20 + 2 unequal charges on the sphere S² with the logarithmic repulsion −ln r

22 classical particles lie on the unit sphere in ℝ³: 20 of kind A with charge q = 1 and 2 of kind B with charge q = 10. A pair at chord distance r has the energy qq′ times −ln r. Enclose the lowest total energy E₀.

Bounds are rounded outwards (lower ones down, upper ones up). Gaps come from the printed bounds.

With t = x·y = 1 − r²/2, two unit charges have f(t) = −½ ln(2 − 2t). The zonal polynomials of S² are P₁ = t, P₂ = (3t² − 1)/2, P₃ = (5t³ − 3t)/2, P₄ = (35t⁴ − 30t² + 3)/8, … By the addition theorem, Σ_ij z_i z_j P_k(t_ij) ≥ 0 for any weights z.

First take z = q. Then any h = Σ c_k P_k ≤ f with c₁, c₂, … ≥ 0 gives E₀ ≥ [1600c₀ − 220h(1)]/2, as Σq = 40 and Σq² = 220. That is the Delsarte–Yudin problem for M = 80/11 ≈ 7.273 equal particles. If their low multipoles vanished, a particle's partners would have Σ t^j = M⟨t^j⟩ − 1, with the uniform average ⟨t^j⟩, that is −1, 1.4242, −1, 0.4545, … The best h of degree m touches f at the nodes t of their Gauss or Radau rule, with weights w, and proves 110 Σ w f. The table uses the unrounded t and w.
m | t (w) | f(t) | lower bound
1 | −0.159 (6.27) | −0.4205 | −290.2
2 | −1 (1.39), 0.080 (4.88) | −0.6931, −0.3046 | −269.8
3 | −7/9 (2.17), 1/6 (4.11) | −0.6343, −0.2554 | −266.5

A single h touches f at the same t for all pairs, whatever their charges. Instead give pairs of the kinds a and b their own h_ab = c_ab + Σ G_k[a, b] P_k ≤ f. If the matrices G_k are positive semidefinite, each multipole term T_k = ½ Σ_ij q_i q_j G_k[a_i, a_j] P_k(t_ij) is nonnegative, and E is a constant plus Σ_pairs qq′(f − h_ab) + Σ T_k. A certificate of degree 4, checked in interval arithmetic, is
h_AA = −0.23 + 0.6705 P₁ + 0.2945 P₂ + 0.1474 P₃ + 0.0602 P₄
h_AB = −0.27887 + 0.5285 P₁ + 0.1292 P₂ + 0.0123 P₃ − 0.0101 P₄
h_BB = −0.33393 + 0.4166 P₁ + 0.0567 P₂ + 0.0011 P₃ + 0.0017 P₄
The G_k pass an exact positivity test, with determinants 1.8×10⁻⁵, 5.5×10⁻⁶, 1.1×10⁻⁵, 3.3×10⁻⁷. The constant is qq′c_ab for each pair, less ½q² Σ_k G_k[a, a] for each particle:
E₀ ≥ 190 × (−0.23) + 400 × (−0.27887) + 100 × (−0.33393) − 10 × 1.1726 − 100 × 0.4761 = −247.977.

Semidefinite programs give the best certificates. The middle columns are the dual optimum's nearest shell with at least 0.05 partners, as t (partners), and are uncertified.
degree | A around A | A around B | B around B | lower bound | seconds
1 | 0.093 (19) | −0.179 (20) | −0.533 (1) | −284.3 | 0.04
2 | 0.436 (14.54) | −0.005 (16.51) | −0.56 (1) | −260.1 | 0.07
4 | 0.694 (8.89) | 0.111 (12.86) | −0.476 (0.91) | −247.96 | 0.1
6 | 0.792 (5.7) | 0.177 (11.13) | −0.489 (0.8) | −244.812 | 0.2
8 | 0.82 (4.55) | 0.239 (8.59) | −0.459 (0.89) | −244.073 | 0.3
13 | 0.824 (4.06) | 0.251 (9.81) | −0.452 (0.13) | −243.995 | 0.4
22 | 0.823 (4.05) | 0.252 (9.93) | −0.454 (0.06) | −243.994 | 0.9

The best of 800 numerical descents (point group D10d) has its nearest pairs in these ranges (up to four in a row).
pairs | t (partners) | energy of all such pairs
A around A | 0.83 to 0.82 (4), 0.49 (2), 0.35 (2), −0.06 (2) | −42.6897
A around B | 0.25 (10), −0.25 (10) | −131.9846
B around B | −1 (1) | −69.3147
So −243.994 ≤ E₀ ≤ −243.989. Relative to the correlation energy (the 110.7 saved over random positions), the gap is 20% with a single h of degree 3, and with matrices 36% at degree 1, 15% at 2, 3.6% at 4, 0.74% at 6, 0.076% at 8, 0.0054% at 13 and 0.0045% at 22.